A lower bound on the ¹S energy of Rh³⁵⁺ from three moments of the distance between electrons

In Rh³⁵⁺, N = 10 electrons move around a fixed nucleus of charge Z = 45. In atomic units their nonrelativistic Hamiltonian is H = Σ h_i + Σ 1/r_ij, with h = −½∇² − Z/r and the second sum over the 45 pairs. We bound E, the lowest energy with total spin S = 0, orbital angular momentum L = 0 and even parity, in the continuum and not just in a basis set. H conserves those and the z components of S and L, so we fix them all. States and levels of H always mean those of this sector. Working is shown rounded, but the final bounds have been verified in interval arithmetic from the exact integrals. Bounds on E are rounded outwards, and the windows between them come from the printed numbers. Some other working uses unrounded values, so its last digits may not match, and a number printed as zero may only be small.

Shells and pairs
The levels of h are −Z²/2n², which is −1012.5 for the K shell (1s) and −253.125 for the L shell (2s and 2p). Call everything orthogonal to them external, or X. There h ≥ −Z²/18 = −112.5. The lowest occupation of the shells is K²L⁸, with a one-electron energy of −2Z² = −4050. Its only ¹S term comes from the configuration 1s² 2s² 2p⁶.

The mean of any function of r₁₂ in a pair state is a combination of the direct and exchange radial integrals F^k and G^k of its k-th Legendre component. For Z = 1 these are:
integral | r₁₂ | 1/r₁₂ | 1/r₁₂²
F⁰(1s,1s) | 35/16 | 5/8 | 2/3
F⁰(1s,2s) | 1007/162 | 17/81 | 0.09007
G⁰(1s,2s) | −896/19683 | 16/729 | 512/10935
F⁰(1s,2p) | 2549/486 | 59/243 | 0.08833
G¹(1s,2p) | −896/2187 | 112/2187 | 256/3645
F⁰(2s,2s) | 2167/256 | 77/512 | 4/105
F⁰(2s,2p) | 2001/256 | 83/512 | 17/420
G¹(2s,2p) | −837/256 | 45/512 | 3/56
F⁰(2p,2p) | 1815/256 | 93/512 | 11/210
F²(2p,2p) | −165/256 | 45/512 | 2/21

They scale as 1/Z, Z and Z². Here are the pair states at Z = 45, with the mean number of pairs that the ¹S term has in each.
pair | number | integrals | ⟨r₁₂⟩ | ⟨1/r₁₂⟩ | ⟨1/r₁₂²⟩
1s² ¹S | 1 | F⁰ | 0.04861 | 28.12 | 1350
1s2s ¹S | 1 | F⁰ + G⁰ | 0.1371 | 10.43 | 277.2
1s2s ³S | 3 | F⁰ − G⁰ | 0.1391 | 8.457 | 87.57
1s2p ¹P° | 3 | F⁰ + (1/3)G¹ | 0.1135 | 11.69 | 226.3
1s2p ³P° | 9 | F⁰ − (1/3)G¹ | 0.1196 | 10.16 | 131.5
2s² ¹S | 1 | F⁰ | 0.1881 | 6.768 | 77.14
2s2p ¹P° | 3 | F⁰ + (1/3)G¹ | 0.1495 | 8.613 | 118.1
2s2p ³P° | 9 | F⁰ − (1/3)G¹ | 0.1979 | 5.977 | 45.80
2p² ¹S | 1 | F⁰ + (2/5)F² | 0.1518 | 9.756 | 183.2
2p² ³P | 9 | F⁰ − (1/5)F² | 0.1604 | 7.383 | 67.50
2p² ¹D | 5 | F⁰ + (1/25)F² | 0.1570 | 8.332 | 113.8
The pairs 2s² ¹S and 2p² ¹S have the same symmetry. The element between them, −G¹(2s,2p)/√3, is 0.04195 for r₁₂ and −2.283 for 1/r₁₂.

The upper bound
Summed over the pairs, the repulsion is 28.12 + 10.43 + 3·8.457 + 3·11.69 + 9·10.16 + 6.768 + 3·8.613 + 9·5.977 + 9.756 + 9·7.383 + 5·8.332 = 394.7, so the hydrogenic state has the energy −3655.3. With Z − q in place of Z in its orbitals, it has −2(Z² − q²) + 8.771(Z − q). That is least at q = 2.19, and gives E ≤ −3664.9. Hydrogenic orbitals with the separate charges 44.6 for 1s, 42.7 for 2s and 41 for 2p, made orthogonal in order of n, give E ≤ −3669.7.

A first lower bound
Bazley's inequality says that 1/r₁₂ ≥ Π(Π r₁₂ Π)⁻¹Π for any projector Π on pair states. For each pair we may choose Π according to where the other electrons are, since that commutes with everything that acts on the pair. Take Π to project on the KK, KL or LL pair states, whichever makes the number of K electrons 2. The resulting Hamiltonian conserves the occupation of the shells. With two K electrons, each pair within the K and L shells keeps a repulsion of 1/⟨r₁₂⟩. The exception is 2s² ¹S with 2p² ¹S, whose 2 × 2 matrix has to be inverted. That gives them 5.665 and 7.019, with −1.565 between them. All other pairs keep nothing.

In K²L⁸ the repulsion kept is 20.57 + 7.293 + 3·7.187 + 3·8.809 + 9·8.362 + 5.665 + 3·6.690 + 9·5.053 + 7.019 + 9·6.234 + 5·6.370 = 317.3, which gives an energy of −3732.7. In K²L⁷X, the K and L electrons must have spin 1/2. Of such terms, 1s² 2s² 2p⁵ ²P° keeps the least repulsion, 20.57 + 7.293 + 3·7.187 + (5/2)·8.809 + (15/2)·8.362 + 5.665 + (5/2)·6.690 + (15/2)·5.053 + (2/3)·7.019 + 6·6.234 + (10/3)·6.370 = 257.8. In the same way, each other occupation that occurs in the sector has a floor under its energy.
occupation | one-electron energy ≥ | lowest term | repulsion kept | floor
K²L⁷X | −3909.4 | 1s² 2s² 2p⁵ ²P° | 257.8 | −3651.6
K²L⁶X² | −3768.8 | 1s² 2s² 2p⁴ ³P | 204.5 | −3564.3
KL⁸X | −3150.0 | – | 0 | −3150.0
KL⁷X² | −3009.4 | – | 0 | −3009.4
L⁸X² | −2250.0 | – | 0 | −2250.0
Of the remaining occupations that symmetry doesn't rule out, K²L⁵X³ has the lowest floor, −3470.7.
Every floor is higher, so E ≥ −3732.8.

Spending the spare energy
The other occupations have energy to spare, and we can trade it for more repulsion in the lowest one. Write V = 1/r₁₂, W = Π(Π r₁₂ Π)⁻¹Π and Q = 1 − Π. Bazley's inequality loses Δ = ΠVΠ − W. For any operator Y, expanding (1 − r₁₂Y)†V(1 − r₁₂Y) ≥ 0 gives V ≥ Y + Y† − Y†r₁₂Y. With Y = (1 − τ)W + τVΠ, that is V ≥ ΠVΠ − (1 − τ)²Δ + τ(QVΠ + ΠVQ). The last term takes the pair out of Π, and we remove it by completing a square with any κ > 0:
V ≥ ΠVΠ − (1 − τ)²Δ − τ²σ²/κ − κQ, where σ² = ΠV²Π − (ΠVΠ)².
The best τ is Δκ/(Δκ + σ²), which recovers τΔ. In return, a pair that is outside Π now attracts with strength κ. We use this only where the other electrons' shells are those of K²L⁸ less a pair in Π, with its own κ and τ for KK, KL and LL pairs, and keep Bazley's inequality elsewhere.

For example, 1s2p ³P° has Δ = 10.16 − 1/0.1196 = 1.80 and σ² = 131.5 − 10.16² = 28.3. For small κ a class of pairs recovers about κΔ²/σ². Summed over the pairs:
pairs | Δ | σ² | Δ²/σ²
KK | 7.55 | 559 | 0.10
KL | 31.8 | 740 | 1.4
LL | 38.1 | 670 | 2.2

Each other occupation pays for every pair whose removal leaves the same shells as removing a pair from K²L⁸. Its spare energy, the height of its floor above −3732.7, has to cover both that payment and the gain in the bound.
occupation | spare energy | payment
K²L⁷X | 81.1 | 2κ_KL + 7κ_LL
K²L⁶X² | 168.4 | κ_LL
KL⁸X | 582.7 | κ_KK + 8κ_KL
KL⁷X² | 723.3 | κ_KL
L⁸X² | 1483 | κ_KK

The occupation with the least to spare for each payment is K²L⁷X. A unit of its spare energy buys at first 1.4/2 = 0.68 from KL pairs or 2.2/7 = 0.31 from LL pairs. It pays nothing for KK pairs, so only the other occupations limit κ_KK. We optimize the prices in several forms, to two digits, and note which occupation has the least left over.
form | κ_KK | κ_KL | κ_LL | least left over | gain
all equal | 6.9 | 6.9 | 6.9 | K²L⁷X | 18.6
only KK pairs | 570 | 0 | 0 | KL⁸X | 6.7
only KK and KL pairs | 330 | 28 | 0 | K²L⁷X | 23.5
only KK and LL pairs | 560 | 0 | 8.8 | K²L⁷X | 19.4
all free | 420 | 17 | 3.1 | K²L⁷X | 25.4

The proof
KK pairs: σ²/κ is 559/420 = 1.33, so take τ = 0.85 ≈ 7.55/(7.55 + 1.33). The loss is 0.15²·7.55 + 0.85²·1.33 = 1.13.
KL pairs: σ²/κ is 740/17 = 43.5, so take τ = 0.42 ≈ 31.8/(31.8 + 43.5). The loss is 0.58²·31.8 + 0.42²·43.5 = 18.4.
LL pairs: σ²/κ is 670/3.1 = 216, so take τ = 0.15 ≈ 38.1/(38.1 + 216). The loss is 0.85²·38.1 + 0.15²·216 = 32.4.
So K²L⁸ keeps a repulsion of 394.7 − 51.9 = 342.8, for an energy of −3707.2. After paying, the lowest other floors are −3651.6 − 2·17 − 7·3.1 = −3707.3 for K²L⁷X, −3150.0 − 420 − 8·17 = −3706.0 for KL⁸X and −3564.3 − 3.1 = −3567.4 for K²L⁶X².

Result
−3707.4 ≤ E ≤ −3669.7. The window of 37.7 is 9.6% of the hydrogenic state's repulsion, where Bazley's inequality alone left 63.1.